Quantum Max Cut on a 4-regular graph with 11 vertices and 22 edges

On 11 qubits, hᵢⱼ = (1 − SWAPᵢⱼ)/2 projects on a singlet. Bound the top eigenvalue λ of Σ hᵢⱼ over the 22 edges 1–2, 1–3, 1–8, 1–9, 2–3, 2–4, 2–11, 3–4, 3–6, 4–5, 4–10, 5–6, 5–7, 5–10, 6–7, 6–8, 7–8, 7–11, 8–9, 9–10, 9–11, 10–11.

Bounds are rounded outwards (lower ones down, upper ones up). Percentages come from the printed bounds, and the share of λ that the matching achieves is rounded down.

Any state's score bounds λ from below. A maximum cut, {1,4,6,8,10,11} | {2,3,5,7,9}, misses 1–8, 2–3, 4–10, 5–7, 6–8, 10–11, and scores 16/2 as a product state. Singlets on the matching 1–9, 2–11, 3–6, 4–10, 5–7 leave 1/4 on the other edges, and score 5 + 17/4 = 9.25.

From above, a star of d edges has Σh ≤ (d+1)/2, so the positive parts of 2⟨h⟩ − 1 form a fractional matching. Its dual, yᵢ + yⱼ ≥ 1 with y = 1/2 on every vertex, gives λ ≤ (22 + 5.5)/2 = 13.75.

Squares of Hermitian operators are nonnegative, and expand by h² = h and {hᵢⱼ, hᵢₖ} = (hᵢⱼ + hᵢₖ − hⱼₖ)/2. Images are under the 4 symmetries generated by (1 4)(5 8)(9 10) and (1 5)(2 7)(3 6)(4 8)(9 10).
  (4 − 2(h₁,₂ + h₂,₄ + h₂,₁₁) − h₂,₃)² = 16 − 7(h₁,₂ + h₂,₄ + h₂,₁₁) − 4h₂,₃ − (h₁,₃ + h₃,₄ + h₃,₁₁) − 2(h₁,₄ + h₁,₁₁ + h₄,₁₁), weight 30, 2 images
  (7 − 4(h₁,₃ + h₃,₄) − 2(h₂,₃ + h₃,₆))² = 49 − 24(h₁,₃ + h₃,₄) − 14(h₂,₃ + h₃,₆) − 4(h₁,₂ + h₁,₆ + h₂,₄ + h₄,₆) − 8h₁,₄ − 2h₂,₆, weight 9, 2 images
  (3 − 2(h₂,₁₁ + h₇,₁₁))² = 9 − 6(h₂,₁₁ + h₇,₁₁) − 2h₂,₇, weight 6
  (3 − 2(h₁,₈ + h₁,₉ + h₈,₉))² = 9 − 6(h₁,₈ + h₁,₉ + h₈,₉), weight 41, 2 images
  (3 − 2(h₉,₁₀ + h₉,₁₁ + h₁₀,₁₁))² = 9 − 6(h₉,₁₀ + h₉,₁₁ + h₁₀,₁₁), weight 41
The weighted sum is ≥ 0, with constant 2×30×16 + 2×9×49 + 6×9 + 2×41×9 + 41×9 = 3003. Dropping non-edges, each coefficient of −h should reach 246:
  1–2, 2–4, 5–7, 7–8: 30×7 + 9×4 = 246
  1–3, 3–4, 5–6, 6–8: 30×1 + 9×24 = 246
  1–8, 4–5: 41×6 = 246
  1–9, 4–10, 5–10, 8–9: 41×6 = 246
  2–3, 6–7: 30×4 + 9×14 = 246
  2–11, 7–11: 30×7 + 6×6 = 246
  3–6: 2×9×14 = 252
  9–10: 41×6 = 246
  9–11, 10–11: 41×6 = 246
So λ ≤ 3003/246 < 12.2074.

Diagonalization certifies 11.01552 ≤ λ ≤ 11.01553. Measured from the lower end, the stars are 25% off and these squares 11%. At level k of a hierarchy, a semidefinite program finds the best sum of squares of degree-k polynomials in Paulis or swaps:
  Pauli level 1 (20 moments): λ ≤ 15.1373, 37% off
  swap level 1 (296 moments): λ ≤ 11.5481, 4.8% off
  Pauli level 2 (296 moments, 0.2 s): λ ≤ 11.3372, 2.9% off
  swap level 1 plus products of two edges (1770 moments, 5 s): λ ≤ 11.01635, 0.0075% off

Uncertified ⟨h⟩ at swap level 1 (in brackets, the top eigenstate), for one edge of each symmetry class: 0.61 (0.64) on 1–2, 0.60 (0.63) on 1–3, 0.43 (0.39) on 1–8, 0.52 (0.48) on 1–9, 0.19 (0.09) on 2–3, 0.63 (0.56) on 2–11, 0.65 (0.60) on 3–6, 0.52 (0.08) on 9–10, 0.47 (0.62) on 9–11. The relaxation puts 17.861 on the 55 pairs within {1…11}, where a total spin ≥ 1/2 allows (11 − 1)(11 + 3)/8 = 17.5. That constraint alone gives 11.3941, closing 29% of the gap.

Total spin 11/2 scores 0. For each lower total spin S, the top eigenvalue, and its bound from swap level 1 with ⟨hS²⟩ = S(S+1)⟨h⟩ imposed:
  S = 9/2, irrep [10,1], dimension 11 − 1 = 10: x/2 ≈ 3.236, where x³ − 14x² + 60x − 73 = 0; bound 3.475
  S = 7/2, irrep [9,2], dimension 55 − 11 = 44: 6.197; bound 6.533
  S = 5/2, irrep [8,3], dimension 165 − 55 = 110: 8.521; bound 8.849
  S = 3/2, irrep [7,4], dimension 330 − 165 = 165: 10.118; bound 10.473
  S = 1/2, irrep [6,5], dimension 462 − 330 = 132: 11.016; bound 11.392
Only S = 1/2 has a bound reaching λ.

By the printed squares alone, the matching achieves 9.25/12.2074 ≥ 75.7% of λ.